Sharing out the kinetic energy in H₁₀⁹⁺ as a piece of the honeycomb lattice

Nuclei 1–10, each of charge 1, are fixed in the xy plane at (0,1), (0,3), (1,0), (1,2), (1,4), (3,0), (3,2), (3,4), (4,1) and (4,3), with x in units of 0.25 and y in units of 0.25√3. An electron in ℝ³, at distances r₁, …, r₁₀ from them, has H = −½Δ − 1/r₁ − … − 1/r₁₀ in atomic units. How well do fragments of fewer than 10 nuclei bound its ground energy E from below?

Bounds are rounded outwards (lower ones down, upper ones up). Gaps, and the percentages of them closed, come from the printed bounds.

The point group D₂h makes the sites within {1,2,9,10}, {3,5,6,8} and {4,7} equivalent. The distances are
site | to 1,2,9,10 | to 3,5,6,8 | to 4,7
1 | 0.866, 1, 1.32 | 0.5, 0.866, 1.32, 1.5 | 0.5, 0.866
3 | 0.5, 0.866, 1.32, 1.5 | 0.5, 1.73, 1.80 | 0.866, 1
4 | 0.5 (×2), 0.866 (×2) | 0.866 (×2), 1 (×2) | 0.5

If H is an average of Hamiltonians with charges on fewer sites, E is at least the average of their ground energies, since H's ground state is a trial state for each of these fragments. If each fragment's weight is shared among its images under D₂h, it's enough to match the total charges 4 on {1,2,9,10}, 4 on {3,5,6,8} and 2 on {4,7}. Single atoms do best with charge 10 each and the weights 2/5, 2/5 and 1/5, which gives E ≥ −50. For more sites, a search with linear programs picks weights, and charges in steps of 0.5. Beyond pairs it skips some sets of sites, favouring the most spread out. Pairs are certified in spheroidal coordinates, larger fragments by Birman–Schwinger.

With nearest-neighbour pairs:
−½Δ − 5/r₁ − 5/r₃ (sites 0.5 apart) ≥ −24.85, weight 4/5
−½Δ − 5/r₄ − 5/r₇ (sites 0.5 apart) ≥ −24.85, weight 1/5
The charges add up: (4/5)(5) = 4 on {1,2,9,10}; (4/5)(5) = 4 on {3,5,6,8}; (1/5)(10) = 2 on {4,7}. So E ≥ −(4/5)(24.85) − (1/5)(24.85) ≥ −24.85.

With all pairs:
−½Δ − 5/r₁ − 5/r₁₀ (sites 1.32 apart) ≥ −16.47, weight 2/5
−½Δ − 5/r₃ − 5/r₇ (sites 1 apart) ≥ −18.12, weight 2/5
−½Δ − 5/r₃ − 5/r₈ (sites 1.80 apart) ≥ −15.31, weight 1/5
The charges add up: (2/5)(10) = 4 on {1,2,9,10}; (2/5)(5) + (1/5)(10) = 4 on {3,5,6,8}; (2/5)(5) = 2 on {4,7}. So E ≥ −(2/5)(16.47) − (2/5)(18.12) − (1/5)(15.31) ≥ −16.90.

With triples:
−½Δ − 3/r₁ − 3.5/r₂ − 3.5/r₉ (sites 0.866, 1, 1.32 apart) ≥ −13.39, weight 2/5
−½Δ − 3/r₃ − 3/r₅ − 3/r₇ (sites 1.73, 1, 1 apart) ≥ −10.94, weight 1/5
−½Δ − 3.5/r₃ − 3.5/r₅ − 3.5/r₇ ≥ −13.58, weight 2/5
The charges add up: (2/5)(10) = 4 on {1,2,9,10}; (1/5)(6) + (2/5)(7) = 4 on {3,5,6,8}; (1/5)(3) + (2/5)(3.5) = 2 on {4,7}. So E ≥ −(2/5)(13.39) − (1/5)(10.94) − (2/5)(13.58) ≥ −12.98.

With quadruples:
−½Δ − 2.5/r₁ − 2.5/r₂ − 2.5/r₆ − 3/r₁₀ (sites 0.866, 0.866, 1.32, 1.5, 1, 1.32 apart) ≥ −12.23, weight 31/112
−½Δ − 2/r₁ − 1.5/r₄ − 2/r₇ − 2.5/r₈ (sites 0.5, 0.866, 1.5, 0.5, 1, 0.866 apart) ≥ −10.50, weight 5/112
−½Δ − 2.5/r₁ − 1.5/r₄ − 2.5/r₇ − 3/r₈ ≥ −13.11, weight 11/112
−½Δ − 2.5/r₁ − 3/r₅ − 2/r₆ − 2.5/r₇ (sites 1.32, 0.866, 0.866, 1.80, 1, 0.866 apart) ≥ −12.04, weight 65/112
The charges add up: (31/112)(8) + (5/112)(2) + (11/112)(2.5) + (65/112)(2.5) = 4 on {1,2,9,10}; (31/112)(2.5) + (5/112)(2.5) + (11/112)(3) + (65/112)(5) = 4 on {3,5,6,8}; (5/112)(3.5) + (11/112)(4) + (65/112)(2.5) = 2 on {4,7}. So E ≥ −(31/112)(12.23) − (5/112)(10.50) − (11/112)(13.11) − (65/112)(12.04) ≥ −12.13.

All 10 nuclei together, with 13 Sturmian shells each, give −11.5664 ≤ E ≤ −11.5627 in 1.5 s. Gaps are measured from −11.5627.
fragments | site sets tried | lower | gap/(−E) | previous gap closed | added time
atoms | 3 | −50 | 332% | – | –
nearest-neighbour pairs | 4 | −24.85 | 115% | 65% | 90 ms
all pairs | 15 | −16.90 | 46% | 60% | 0.5 s
triples | 10 | −12.98 | 12% | 73% | 11 s
quadruples | 10 | −12.13 | 4.9% | 60% | 23 s

By weight, the chosen pairs are 1.29 apart, against 0.991 over all 45 pairs. Searching again without one pair and its equivalents takes −16.90 to −17.11 for {3,7}, −17.03 for {1,10} and −16.92 for {3,8}. The pair bound lets each fragment choose its own state, with these uncertified moments:
state | ⟨−½Δ⟩ | ⟨1/r⟩ at 1,2,9,10 | ⟨1/r⟩ at 3,5,6,8 | ⟨1/r⟩ at 4,7
{1,10}, charges 5, 5 | 11.7 | 2.82 | – | –
{3,7}, charges 5, 5 | 11.0 | – | 2.91 | 2.91
{3,8}, charges 5, 5 | 12.3 | – | 2.76 | –
all 10 | 2.9 | 1.44 | 1.16 | 2.04
On average they pay 11.5 of kinetic energy for 28.4 of attraction, where the real state pays 2.9 for 14.5.